Counting the bound states of the well 1/(1 + r)⁵

In the continuum in three dimensions, H = −∇² + V(r) (ħ = 1, mass ½), with V(r) = −1500/(1 + r)⁵. For E = 0, −100 and −300, limit the number N(ℓ) of levels below E with angular momentum ℓ, and the total Σ(2ℓ + 1)N(ℓ).

Limits and their constants are rounded outwards to the digits shown (lower ones down, upper ones up), before being turned into whole counts; bounds on q may have an extra margin. The tables' limits and the percentages come from the printed numbers.

In t = ln r, N(ℓ) counts the levels of −d²/dt² − q below −λ², where λ = ℓ + ½ and q = r²(E − V). At E = 0, q = 1500r²/(1 + r)⁵, which peaks at r ≈ 0.67. As q ≤ 51.85 ≤ 7.5², only ℓ ≤ 6 can count (Hardy). Each nodal interval needs its own share of ∫q₊^p dt, where q₊ = max(q, 0) (Bargmann for p = 1, otherwise Glaser–Martin–Grosse–Thirring):
∫q₊ dt = 125, times 1/2, gives N ≤ 62.50/λ
∫q₊² dt = 31250/7 ≈ 4464.3, times 3/16, gives N ≤ 837.1/λ³
∫q₊⁴ dt = 35156250000/4199 ≈ 8372500, times 945/8192, gives N ≤ 965900/λ⁷
∫√q₊ dt = 20√15/3 ≈ 25.820, times 2/π, gives N ≤ 16.44, as V is monotonic (Calogero–Cohn)
Solvable wells in t, with y ∝ r^b, give both limits. Pöschl and Teller's c + Ay/(1 + y)² has ⌈(√(A + b²/4) − 2√(λ² − c))/b − ½⌉ levels. A negative count means none. Interval arithmetic proves:
(a) Aimed at ℓ = 4, y = (r/0.63)^(3/2) allows q ≥ −4.61 + 220y/(1 + y)², so N ≥ ⌈9.400 − 4√(λ² + 4.61)/3⌉.
(b) Aimed at ℓ = 0, y = (r/0.6)^(3/2) allows q ≥ −2.69 + 196y/(1 + y)², so N ≥ ⌈8.846 − 4√(λ² + 2.69)/3⌉.
(c) Aimed at ℓ = 0, y = (r/0.67)^(3/2) allows q ≤ 208y/(1 + y)², so N ≤ ⌈9.128 − 4λ/3⌉.
The table has the three integral limits that depend on λ, which are to be rounded down, and the lettered ones, which are to be rounded up. Then come the range that all the limits prove, Calogero and Cohn's included, and the true N from a validated node count.
ℓ | p=1 | p=2 | p=4 | (a) | (b) | (c) | proved | N
0 | 125 | 6700 | 124000000 | 6.46 | 6.55 | 8.47 | 7–9 | 8
1 | 41.7 | 249 | 56600 | 5.90 | 5.88 | 7.13 | 6–8 | 7
2 | 25.0 | 53.6 | 1590 | 5.006 | 4.85 | 5.80 | 6 | 6
3 | 17.9 | 19.6 | 151 | 3.92 | 3.69 | 4.47 | 4–5 | 5
4 | 13.9 | 9.19 | 25.9 | 2.75 | 2.45 | 3.13 | 3–4 | 3
5 | 11.4 | 5.04 | 6.35 | 1.52 | 1.19 | 1.80 | 2 | 2
6 | 9.62 | 3.05 | 1.98 | 0.27 | −0.10 | 0.47 | 1 | 1
The total, 156, is bracketed by 7 + 18 + 30 + 28 + 27 + 22 + 13 = 145 and 9 + 24 + 30 + 35 + 36 + 22 + 13 = 169. For ℓ ≤ 6, Bargmann alone allows 847, and all the integrals 405. Numerically, as λ rises from ½, N drops at λ ≈ 0.811, 1.784, 2.696, 3.568, 4.411, 5.231, 6.033 and 6.820. These have Σλ ≈ 31.354 and Σλ³ ≈ 836.99, which are 50% and 99.99% of their Lieb–Thirring limits, 62.50 and 837.1.

At E = −100, q = 100r²(15/(1 + r)⁵ − 1), which peaks at r ≈ 0.37 and vanishes at 0.719. As q ≤ 28.86 ≤ 5.5², only ℓ ≤ 4 can count. The integrals are about 43.665, 885.05, 521560 and 11.835, so N ≤ 21.84/λ, 166.0/λ³, 60170/λ⁷ and 7.54.
Morse's c + A(2y − y²) has ⌈(√A − √(λ² − c))/|b| − ½⌉ levels.
(a) Aimed at ℓ = 3, y = r/0.37 allows q ≥ −11.46 + 40(2y − y²), so N ≥ ⌈5.824 − √(λ² + 11.46)⌉.
(b) Aimed at ℓ = 0, y = (r/0.4)^(5/4) allows q ≥ −1.33 + 28(2y − y²), so N ≥ ⌈3.733 − 4√(λ² + 1.33)/5⌉.
(c) Aimed at ℓ = 3, y = (r/0.33)³ allows q ≤ 6.46 + 104y/(1 + y)², so N ≤ ⌈2.936 − 2√(λ² − 6.46)/3⌉ for λ² > 6.46.
(d) Aimed at ℓ = 0, y = (r/0.32)² allows q ≤ 0.03 + 124y/(1 + y)², so N ≤ ⌈5.091 − √(λ² − 0.03)⌉.
ℓ | p=1 | p=2 | p=4 | (a) | (b) | (c) | (d) | proved | N
0 | 43.7 | 1330 | 7710000 | 2.40 | 2.72 | none | 4.63 | 3–5 | 4
1 | 14.6 | 49.2 | 3530 | 2.12 | 2.21 | none | 3.61 | 3–4 | 3
2 | 8.74 | 10.7 | 98.6 | 1.61 | 1.53 | none | 2.60 | 2–3 | 2
3 | 6.24 | 3.88 | 9.36 | 0.95 | 0.78 | 1.34 | 1.60 | 1–2 | 2
4 | 4.86 | 1.83 | 1.62 | 0.19 | 0.01 | 0.47 | 0.60 | 1 | 1
The total, 46, is bracketed by 3 + 9 + 10 + 7 + 9 = 38 and 5 + 12 + 15 + 14 + 9 = 55.

At E = −300, q = 300r²(5/(1 + r)⁵ − 1), which peaks at r ≈ 0.22 and vanishes at 0.380. As q ≤ 12.35 ≤ 4.5², only ℓ ≤ 3 can count. The integrals are about 16.485, 140.60, 15005 and 6.9900, so N ≤ 8.243/λ, 26.37/λ³, 1731/λ⁷ and 4.45.
(a) Aimed at ℓ = 2, y = (r/0.22)^(5/4) allows q ≥ −2.84 + 15(2y − y²), so N ≥ ⌈2.598 − 4√(λ² + 2.84)/5⌉.
(b) Aimed at ℓ = 0, y = (r/0.23)^(3/2) allows q ≥ −0.21 + 12(2y − y²), so N ≥ ⌈1.809 − 2√(λ² + 0.21)/3⌉.
(c) Aimed at ℓ = 2, y = (r/0.21)³ allows q ≤ 2.87 + 39.2y/(1 + y)², so N ≤ ⌈1.647 − 2√(λ² − 2.87)/3⌉ for λ² > 2.87.
(d) Aimed at ℓ = 0, y = (r/0.17)^(5/2) allows q ≤ 0.13 + 64y/(1 + y)², so N ≤ ⌈2.739 − 4√(λ² − 0.13)/5⌉.
ℓ | p=1 | p=2 | p=4 | (a) | (b) | (c) | (d) | proved | N
0 | 16.5 | 211 | 222000 | 1.19 | 1.35 | none | 2.47 | 2–3 | 2
1 | 5.50 | 7.82 | 102 | 0.79 | 0.76 | none | 1.58 | 1–2 | 1
2 | 3.30 | 1.69 | 2.84 | 0.18 | 0.11 | 0.43 | 0.76 | 1 | 1
3 | 2.36 | 0.62 | 0.27 | −0.51 | −0.55 | −0.39 | −0.04 | 0 | 0
The total, 10, is bracketed by 2 + 3 + 5 = 10 and 3 + 6 + 5 = 14.